Weighted clusters for the spin-1/2 Heisenberg model on the stacked triangular kagome lattice, J = (1, 1, 1, 1)

Spins 1/2 sit on the infinite stacked triangular kagome lattice (identical layers directly above each other). Its 3D cell has nine sites (A1 to A3, B1 to B6), and B5(0,−1,0) is B5 shifted by (0,−1,0) cells. Each cell's 27 bonds form four symmetry classes:
class 1, J₁ = 1: A1–B1, A1–B3, A1–B5(0,−1,0), A1–B6(0,−1,0), A2–B1, A2–B2, A2–B4, A2–B5, A3–B2, A3–B3, A3–B4(−1,0,0), A3–B6(−1,0,0) (in a layer, making sheets)
class 2, J₂ = 1: B1–B2, B1–B3, B2–B3, B4–B5, B4–B6, B5–B6 (in a layer, making triangles)
class 3, J₃ = 1: A1–A1(0,0,1), A2–A2(0,0,1), A3–A3(0,0,1) (between layers, making chains)
class 4, J₄ = 1: B1–B1(0,0,1), B2–B2(0,0,1), B3–B3(0,0,1), B4–B4(0,0,1), B5–B5(0,0,1), B6–B6(0,0,1) (between layers, making chains)
H = Σ J Sᵢ·Sⱼ counts each bond once, with ħ = 1. Bound the ground-state energy per site, e.

Bounds are rounded outwards (lower ones down, upper ones up). Unless stated otherwise, gaps and percentages come from the printed numbers.

Let c₁, c₂, c₃, c₄ be the means of ⟨S·S⟩ over each class. Then e = (4/3)c₁ + (2/3)c₂ + (1/3)c₃ + (2/3)c₄. Adding angular momenta shows 4c₁ + 2c₃ ≥ −2 on a six-arm star (A1, B1, B3, A1(0,0,1), A1(0,0,−1), B5(0,−1,0), B6(0,−1,0)) and 2c₁ + 2c₂ + 2c₄ ≥ −2 on a six-arm star (B1, A1, A2, B2, B3, B1(0,0,1), B1(0,0,−1)). Multiplying by 1/6 and 1/3 and summing gives e ≥ −1.0000.

Any state bounds e from above. These repeat a unit along the given cell vectors, perhaps with commuting or disjoint gates on top, so that interval arithmetic can evaluate them on the infinite lattice.
optimized unit | repeated by | e ≤
18 unentangled spins | (1,0,0) (0,1,0) (0,0,2) | −0.5 + 10⁻⁶
18 spins with 54 commuting gates exp(−iθSᶻSᶻ), one a bond, in local axes | (1,0,0) (0,1,0) (0,0,2) | −0.6351
one 12-site and one 6-site cluster | (1,0,0) (0,1,0) (0,0,2) | −0.5977
one 12-site and one 6-site cluster joined by four 4-site and one 2-site gate | (1,0,0) (0,1,0) (0,0,2) | −0.6508

For Anderson's cluster bound, spread one cell's total couplings, 12 for c₁, 6 for c₂, 3 for c₃ and 6 for c₄, over the matching terms in a cluster, to make an operator W. Averaged over its symmetry copies, ⟨W⟩ = 9e in the ground state, so e ≥ λ/9 for its lowest eigenvalue λ. The weights can be tuned, and other terms added with weights that cancel over equivalent places, since neither changes that average. These are five of 38 clusters tried with tuned weights, each the best trade-off of bound and simplicity in its size range, except IV, picked as a weaker contrast:
I, a class-1 bond with six of its nine neighbours: A1, B1, B3, A2, A1(0,0,1), A1(0,0,−1), B1(0,0,1), B1(0,0,−1)
II, a class-1 bond with eight of its nine neighbours: A1, B1, B3, B2, A2, B6(0,−1,0), A1(0,0,1), A1(0,0,−1), B1(0,0,1), B1(0,0,−1)
III, a class-1 bond with its nine neighbours and two further sites: A1, B1, B3, B2, A2, B6(0,−1,0), B5(0,−1,0), A1(0,0,1), A1(0,0,−1), B1(0,0,1), B1(0,0,−1), B2(0,0,1), B2(0,0,−1)
IV, A1 with its six neighbours and six further sites: A1, A1(0,0,1), A1(0,0,−1), B1, B3, B5(0,−1,0), B6(0,−1,0), B2, B4(0,−1,0), B2(0,0,1), B2(0,0,−1), B4(0,−1,1), B4(0,−1,−1)
V, B1 with its six neighbours and nine further sites: B1, B2, B3, A3, A1, A2, B1(0,0,1), B1(0,0,−1), B2(0,0,1), B2(0,0,−1), B3(0,0,1), B3(0,0,−1), A1(0,0,1), A1(0,0,−1), A2(0,0,1), A2(0,0,−1)

The table has certified lower bounds on e, with the number of free weights in brackets. The gap is from a row's best bound to the best trial state's energy, relative to that energy's magnitude, 0.6508.
cluster | sites | bonds by class | equal weights | tuned weights | added pair terms | added four-site terms | gap | seconds
I | 8 | 5+1+2+2 | −1.0456 | −0.8382 (3) | −0.8247 (6) | −0.8237 (12) | 27% | 0.2
II | 10 | 7+3+2+2 | −0.9846 | −0.7867 (7) | −0.7773 (13) | −0.7731 (55) | 19% | 1
III | 13 | 8+6+2+4 | −0.8959 | −0.7670 (11) | −0.7575 (28) | not run | 16% | 4
IV | 13 | 4+6+2+4 | −0.9240 | −0.8411 (1) | −0.8408 (4) | −0.8405 (12) | 29% | 0.8
V | 16 | 14+9+4+6 | −0.8154 | −0.7651 (8) | −0.7634 (24) | not run | 17% | 14
On III, tuned weights close 53% of the gap from −0.8959 and added pair terms 3.9%. The 10 sites of II beat the 13 of IV by 0.0674.

Number the sites of III from 1 to 13. Each row's terms share its weight evenly.
for | terms | equal weight | mean in a ground state of that W | tuned weight
c₁ | 1–2 | 1.5 | −0.222 | 3.66
c₁ | 1–3 | 1.5 | −0.406 | 2.31
c₁ | 1–6 | 1.5 | 0.000 | 1.42
c₁ | 1–7 | 1.5 | 0.000 | 1.42
c₁ | 2–5 | 1.5 | −0.578 | 2.23
c₁ | 4–5 | 1.5 | 0.094 | 1.11
c₁ | 8–10, 9–11 | 3 | −0.505 | −0.15
c₂ | 2–3 | 1 | 0.105 | 2.74
c₂ | 2–4 | 1 | −0.100 | 2.28
c₂ | 3–4 | 1 | −0.307 | 0.28
c₂ | 6–7 | 1 | −0.750 | 0.7
c₂ | 10–12, 11–13 | 2 | −0.337 | 0
c₃ | 1–8, 1–9 | 3 | −0.345 | 3
c₄ | 2–10, 2–11 | 3 | −0.263 | 5.46
c₄ | 4–12, 4–13 | 3 | −0.443 | 0.54
Equal weights let c₁ be −0.578 on 2–5 but 0.094 on the equivalent 4–5. Tuning gives these two terms the weights 2.2 and 1.1, and both means become −0.208 in a mixture of the tuned W's lowest states. For total Sᶻ = 1/2, 3/2, 5/2, 7/2, 9/2, W's lowest levels are −6.9050, −6.9050, −6.9050, −6.8326, −6.3297, and no other sector goes below the least of them. With these rounded weights, interval Cholesky factorization proves W ≥ −6.9050, so e ≥ −0.7673. The table's −0.7670 comes from a separate certificate, with the weights tuned to seven decimals.

That optimum still tells apart operators that the lattice makes equivalent. Added terms equalize the sets (a), (b) and (c) in turn, each the best of up to four tried, using ten of the 17 further free weights.
set | added terms | mean just before its turn | weight
(a) | S·S on 1–10, 1–11 | 0.156 | 1.02
(a) | S·S on 2–8, 2–9 | 0.142 | −0.71
(a) | S·S on 3–8, 3–9 | 0.133 | −0.96
(a) | S·S on 5–10, 5–11 | 0.159 | 0.63
(a) | S·S on 5–12, 5–13 | 0.102 | −1.54
(a) | S·S on 6–8, 6–9 | 0.154 | 0.78
(a) | S·S on 7–8, 7–9 | 0.154 | 0.78
(b) | S·S on 2–12, 2–13 | 0.077 | −1.26
(b) | S·S on 3–10, 3–11 | 0.087 | 0.25
(b) | S·S on 3–12, 3–13 | 0.157 | 0.09
(b) | S·S on 4–10, 4–11 | 0.119 | 0.92
(c) | S·S on 1–12, 1–13 | −0.122 | 0.21
(c) | S·S on 4–8, 4–9 | −0.190 | −0.21
The 15 earlier weights are now 3.86, 1.86, 1.41, 1.41, 2.9, 0.43, 0.13, 3.05, 2.17, 0.32, 0.31, 0.15, 3, 5.84, 0.16. With this rounding, W ≥ −6.8240, so e ≥ −0.7583, a gain of 0.009. With unrounded weights, the three steps bring 53.6%, 36.7% and 9.7% of the gain. The table's −0.7575 comes from a separate certificate, with all 28 free weights tuned to seven decimals.

The best lower bound is the table's entry for III with added pair terms, whose certificate isn't printed. So −0.7575 ≤ e ≤ −0.6508, which is 0.1508 to 0.2575 below the unentangled state's −0.5.
uncertified mean | optimum of cluster III | best trial state | difference × coefficient in e
c₁ | −0.2083 | −0.1514 | 0.0759
c₂ | −0.1231 | −0.1573 | −0.0228
c₃ | −0.3791 | −0.3462 | 0.0110
c₄ | −0.4070 | −0.3430 | 0.0427
The last column adds up to 0.1068, which differs from cluster III's gap of 0.1067 owing to rounding.

Retuning cluster III, without added terms, at other values of J₃ gives these bounds, beside its uncertified means:
J₃ | e ≥ | c₁ | c₂ | c₃ | c₄
0.25 | −0.6821 | −0.25 | −0.10 | −0.28 | −0.39
0.5 | −0.7077 | −0.23 | −0.12 | −0.33 | −0.40
0.75 | −0.7364 | −0.22 | −0.13 | −0.36 | −0.41
1.25 | −0.7992 | −0.20 | −0.14 | −0.39 | −0.42
1.5 | −0.8326 | −0.19 | −0.14 | −0.41 | −0.42
2 | −0.9024 | −0.17 | −0.15 | −0.43 | −0.43
Used as a trial state at another J₃, the original ground state has energy e + ((1/3)c₃)(J₃ − 1), which can't be below that row's bound. Since e ≤ −0.6508, J₃ = 0.25 gives c₃ ≤ (−0.6821 + 0.6508)/(−0.25) ≤ 0.126.